The anatomy of a DQG certificate for quartet BeB, (5e, 8o)

The bond length is set to 1.72 Å. H is the Coulomb Hamiltonian of 5 electrons in the 8 natural orbitals of a ⁴B₁ CASSCF/def2-SVP solution, with 2 inner orbitals (2 a₁) kept full. This finite model is defined by its integrals in double precision, and its lower bounds say nothing about the continuum.

Orbitals (C2v labels; main atomic weights; outer means beyond the valence shells):
1 (a₁): σ; B 2s 64%, Be 2s 19%
2 (a₁): σ*; Be 2s 64%, Be 2p 20%
3 (a₁): σ on B; B 2p 77%, B 2s 13%
4 (b₁): π; B 2p 85%, Be 2p 15%
5 (b₂): B 2pπ
6 (b₁): π*; Be 2p 80%, B 2p 15%
7 (a₁): σ*; Be 2p 63%, Be 2s 13%
8 (b₂): partly outer π

The determinant Φ with occupations |21110000⟩ and unpaired spins up lies at −39.0897 hartree. E is H's lowest quartet eigenvalue, in millihartree (mEh) from there, and −E will be called the correlation energy. Which spin and symmetry blocks of the D, Q and G conditions carry the lower bound, and which squares hold its slack?

Energy bounds are rounded outwards (lower ones down, upper ones up). The gaps and percentages that follow come from the printed numbers, except the channels' shares in Φ and Ψ, which are rounded to add up to 100%.

⟨H⟩ is linear in the one- and two-electron density matrices (the moments), so its minimum under conditions that every state obeys is a lower bound, here certified in interval arithmetic. The minimizing moments are called the optimum. With annihilators a, occupations n = a†a and their total N, ⟨B†B⟩ ≥ 0 for any linear combination B of monomials aa (D), a†a† (Q) or a†a (G). For aaa (T1) or a†aa (T2), the three-electron terms cancel in ⟨B†B + BB†⟩ ≥ 0. T2′ is ⟨B†B + CC†⟩ ≥ 0, where C is of type a†aa and B adds single annihilators to it. The moments are averaged over the quartet (Φ's and Ψ's below, too), and obey the sum rules ⟨S²⟩ = 15/4 and ⟨X(N − 5)⟩ = 0 for X = 1 or a†a. So the 5 electrons form 5/2 singlet and 15/2 triplet pairs, and the 11 holes 16 and 39. The singlet operators are P(p,q) = (a_p↑a_q↓ + a_q↑a_p↓)/√2, P(p,p) = a_p↑a_p↓ and C(p,q) = (a†_p↑a_q↑ + a†_p↓a_q↓)/√2, and the triplets are represented by R(p,q) = a_p↑a_q↑ and M(p,q) = a†_p↑a_q↓. Each condition thus splits into a singlet and a triplet channel, which are matrices with a row for each operator.

Full CI (126 ⁴B₁ functions) gives a state Ψ with the leading weights |21110000⟩ 0.956, |01112000⟩ 0.014, |11011001⟩ 0.0039, |11100110⟩ 0.0038, |11200100⟩ 0.0035, |10120100⟩ 0.0034 and occupations 1.941, 0.998, 0.995, 0.993, 0.036, 0.021, 0.012, 0.005. Ψ proves E ≤ −36.927 and is numerically exact, so a lower bound's gap to that is its own slack. DQG gives E ≥ −56.45 in 0.1 s, a gap of 19.523 mEh, or 53% of the correlation energy.

The multipliers found write H − L = Σ w B†B, with L the bound and w ≥ 0 in mEh, up to the sum rules and the spin average. So in Φ the squares add up to −L = 56.45 mEh. These are the largest, with the leading terms of each normalized B (all such details are uncertified).
block | terms of B that annihilate Φ | its other terms | w | ⟨B†B⟩ in Φ | product
G singlet A₁ | 0.53 C(1,7) − 0.40 C(3,7) + 0.37 C(4,6) + … | −0.30 C(2,2) + 0.18 C(3,3) + 0.13 C(6,4) − 0.06 C(7,3) + 0.05 C(7,1) + … | 853 | 0.015 | 12.8
G singlet B₂ | 0.67 C(1,5) + 0.64 C(3,8) − 0.26 C(2,8) + … | 0.16 C(5,1) + 0.05 C(8,3) − 0.04 C(5,2) − 0.03 C(8,2) + 0.03 C(5,3) | 372 | 0.028 | 10.4
G triplet B₁ | 0.97 M(1,6) + … | 0.11 M(4,2) + 0.09 M(2,4) − 0.07 M(3,4) − 0.07 M(7,4) − 0.07 M(4,3) + … | 356 | 0.014 | 4.98
Q singlet A₁ | 0.86 P†(1,1) + 0.33 P†(4,4) + 0.31 P†(3,3) + … | 0.16 P†(5,5) + 0.05 P†(7,7) − 0.03 P†(2,7) + 0.03 P†(6,6) + … | 146 | 0.028 | 4.09
That is 57% of the sum.

In Ψ they add up to the gap, and the bound would be exact if every B annihilated Ψ. These are the largest there.
block | terms of B that annihilate Φ | its other terms | w | ⟨B†B⟩ in Ψ | product
G singlet B₁ | 0.68 C(1,4) + 0.43 C(4,7) + 0.32 C(3,6) + … | 0.10 C(4,1) + 0.09 C(6,3) + 0.05 C(7,4) − 0.05 C(6,2) + 0.02 C(6,1) | 307 | 0.0071 | 2.18
G singlet A₁ | 0.53 C(1,7) − 0.40 C(3,7) + 0.37 C(4,6) + … | −0.30 C(2,2) + 0.18 C(3,3) + 0.13 C(6,4) − 0.06 C(7,3) + 0.05 C(7,1) + … | 853 | 0.0023 | 1.96
G triplet A₁ | 0.66 M(1,1) − 0.41 M(8,8) + 0.31 M(1,7) + … | 0.04 M(3,1) − 0.03 M(3,2) − 0.02 M(6,4) − 0.02 M(2,3) − 0.02 M(7,1) + … | 209 | 0.0065 | 1.36
G singlet B₂ | 0.67 C(1,5) + 0.64 C(3,8) − 0.26 C(2,8) + … | 0.16 C(5,1) + 0.05 C(8,3) − 0.04 C(5,2) − 0.03 C(8,2) + 0.03 C(5,3) | 372 | 0.0035 | 1.30
That is 35% of the sum.

Each channel's share of those two sums, over all its squares before rounding, and the bound without it:
channel | rows | in Φ | in Ψ | E ≥ without it | factor on the gap
D singlet | 36 | 21% | 23% | −107.7 | ×3.63
D triplet | 28 | < 1% | 6% | −61.9 | ×1.28
Q singlet | 36 | 7% | 5% | −63.9 | ×1.38
Q triplet | 28 | < 1% | < 1% | −56.45 | ×1.00
G singlet | 64 | 52% | 46% | −300 | ×13.5
G triplet | 64 | 20% | 20% | −66.2 | ×1.50

Without the G singlet, the optimum violates G, for example on orbitals 2 [σ*] and 5 [B 2pπ]. For B = a†₂↑a₅↑, B†B = (1−n₂↑)n₅↑ = n₅↑ − n₂↑n₅↑ has the mean 0.010 in Ψ, but −0.108 in that optimum.

Without the D singlet, the optimum violates D, for example on orbital 5 [B 2pπ]. For B = a₅↓a₅↑, B†B = n₅↑n₅↓ has the mean 0.016 in Ψ, but −0.104 in that optimum.

Without the G triplet, the optimum violates G, for example on orbital 1 [σ]. For B = a†₁↑a₁↓, B†B = (1−n₁↑)n₁↓ = n₁↓ − n₁↑n₁↓ has the mean 0.012 in Ψ, but −0.030 in that optimum.

Without the Q singlet, the optimum violates Q, for example on orbitals 1 [σ] and 3 [σ on B]. Take B₁ = a†₁↑a†₁↓ and B₂ = a†₃↑a†₃↓.
rounded mean of | Ψ | optimum
B₁†B₁ = (1−n₁↑)(1−n₁↓) = 1 − n₁↑ − n₁↓ + n₁↑n₁↓ | 0.017 | 0.044
B₂†B₂ = (1−n₃↑)(1−n₃↓) = 1 − n₃↑ − n₃↓ + n₃↑n₃↓ | 0.009 | 0.013
B₁†B₂ = a₁↓a₁↑a†₃↑a†₃↓ = a†₃↑a†₃↓a₁↓a₁↑ | 0.000 | −0.082
In the last column the cross term's size exceeds the Cauchy–Schwarz limit √(0.044×0.013) = 0.024. For B = B₁ + B₂, ⟨B†B⟩ = 0.044 + 0.013 − 2×0.082 = −0.107, against 0.026 in Ψ.

Without the D triplet, the optimum violates D, for example on orbitals 3 [σ on B] and 7 [σ*]. For B = a₇↑a₃↑, B†B = n₃↑n₇↑ has the mean 0.002 in Ψ, but −0.005 in that optimum.

Dropping a single symmetry block of G gives these lower bounds, and factors on the gap.
symmetry | rows | singlet | triplet
A₁ | 24 | −251 (×11.0) | −62.5 (×1.31)
A₂ | 8 | −56.70 (×1.01) | −56.45 (×1.00)
B₁ | 16 | −75.1 (×1.96) | −59.3 (×1.15)
B₂ | 16 | −71.1 (×1.75) | −57.5 (×1.05)

Adding three-index channels to DQG, one at a time:
added | rows | E ≥ | gap closed | seconds
T1 doublet | 168 | −51.36 | 26% | 0.3
T1 quartet | 56 | −56.45 | 0% | 0.2
T2′ doublet | 520 | −38.788 | 90% | 1.4
T2′ quartet | 224 | −53.62 | 14% | 0.3
all four | 968 | −38.738 | 91% | 1.9